An image state outside a metal

The image charge is 1, and its plane lies β = 2 behind the wall, so v = 0.25/(z + 2). In atomic units H = −½ d²/dz² + V on the continuum z > 0, with a hard wall at 0 and V = −v. Enclose E, the third level.

Bounds are rounded outwards (lower ones down, upper ones up), and coefficients so as to lower each tangent and raise the parabola. Gaps and percentages come from the printed numbers.

Near 0, v ≈ 0.125 − 0.0625z, and far out v ≈ 0.25/z − 0.5/z². Since V ≥ −0.25/z, the Coulomb level with two nodes, n = 3, gives E ≥ −0.25²/(2·3²) = −1/288. V is convex in 1/z, so it lies above its tangent at z = 40, −0.000284 − 0.2268/z. Hence E ≥ −0.000284 − 0.2268²/(2·3²) ≥ −0.003142. V is concave in z², so it lies below the parabola −0.002826 + 0.00000005519z² that touches at z = 130. Its frequency is ω = √0.00000011038, so E ≤ −0.002826 + 5.5ω ≤ −0.000998.

Some values, each from the unrounded v:
z | z·v | V | tangent | parabola
2 | 0.125 | −0.0625 | −0.114 | −0.00283
7 | 0.194 | −0.0278 | −0.0327 | −0.00282
20 | 0.227 | −0.0114 | −0.0116 | −0.00280
30 | 0.234 | −0.00781 | −0.00784 | −0.00278
50 | 0.240 | −0.00481 | −0.00482 | −0.00269
70 | 0.243 | −0.00347 | −0.00352 | −0.00256
100 | 0.245 | −0.00245 | −0.00255 | −0.00227
200 | 0.248 | −0.00124 | −0.00142 | −6.18e-4
300 | 0.248 | −8.28e-4 | −0.00104 | 0.00214

Temple's E ≥ ⟨H⟩ − variance/(ρ − ⟨H⟩) needs a floor ρ under all but three levels. The tangent at z = 67, with n = 4, gives −0.000106 − 0.2358²/(2·4²) ≥ −0.001844. That is used as ρ.

Lehmann's and Ritz's bounds from z (1 + αz)exp(−αz), with a geometric sequence of α chosen afresh in each row. The moments (uncertified) are Ritz's, and the variance is that of the mixture with the highest Temple bound. Gaps are relative to the binding at the best upper bound.
functions | first α | ratio | ⟨z⟩ | ⟨v⟩ | variance | lower | upper | gap/binding | seconds, given the α
3 | 0.039 | 2 | 81.8 | 0.00402 | 2.2e-7 | −0.00289 | −0.00256 | 0.12 | 0.02
4 | 0.04 | 2 | 79.2 | 0.00426 | 1.3e-7 | −0.00277 | −0.00258 | 0.072 | 0.03
5 | 0.06 | 1.5 | 66.0 | 0.00510 | 4.5e-8 | −0.002684 | −0.002630 | 0.020 | 0.03
7 | 0.06 | 1.3 | 69.3 | 0.00483 | 9.8e-9 | −0.0026510 | −0.0026412 | 0.0037 | 0.04
10 | 0.05 | 1.3 | 69.1 | 0.00484 | 1.4e-10 | −0.00264167 | −0.00264149 | 6.8e-5 | 0.05
14 | 0.06 | 1.2 | 69.1 | 0.00484 | 4.1e-12 | −0.0026415163 | −0.0026415111 | 2.0e-6 | 0.06
19 | 0.05 | 1.2 | 69.1 | 0.00484 | 2.2e-14 | −0.002641511383 | −0.002641511359 | 9.1e-9 | 0.07

So −0.002641511383 ≤ E ≤ −0.002641511359. Half of the variance comes from z < 6.7 with three functions, and from z < 200 with 19. Relative to the binding energy, the earlier lower bounds fall short of the best upper one by 31% (Coulomb) and 19% (tangent). The state is bound by about 71.9 meV, 3.7 nm above the wall on average.

Varying β:
β | tangent | parabola | lower | upper
0.7 | −0.003349 | −0.00102 | −0.0030324 | −0.0030321
1.4 | −0.003232 | −0.001009 | −0.0027924 | −0.0027923
2 | −0.003142 | −0.000998 | −0.0026416 | −0.0026415
2.8 | −0.003033 | −0.000986 | −0.0024834 | −0.0024833
5.6 | −0.002721 | −0.000948 | −0.0021176 | −0.0021175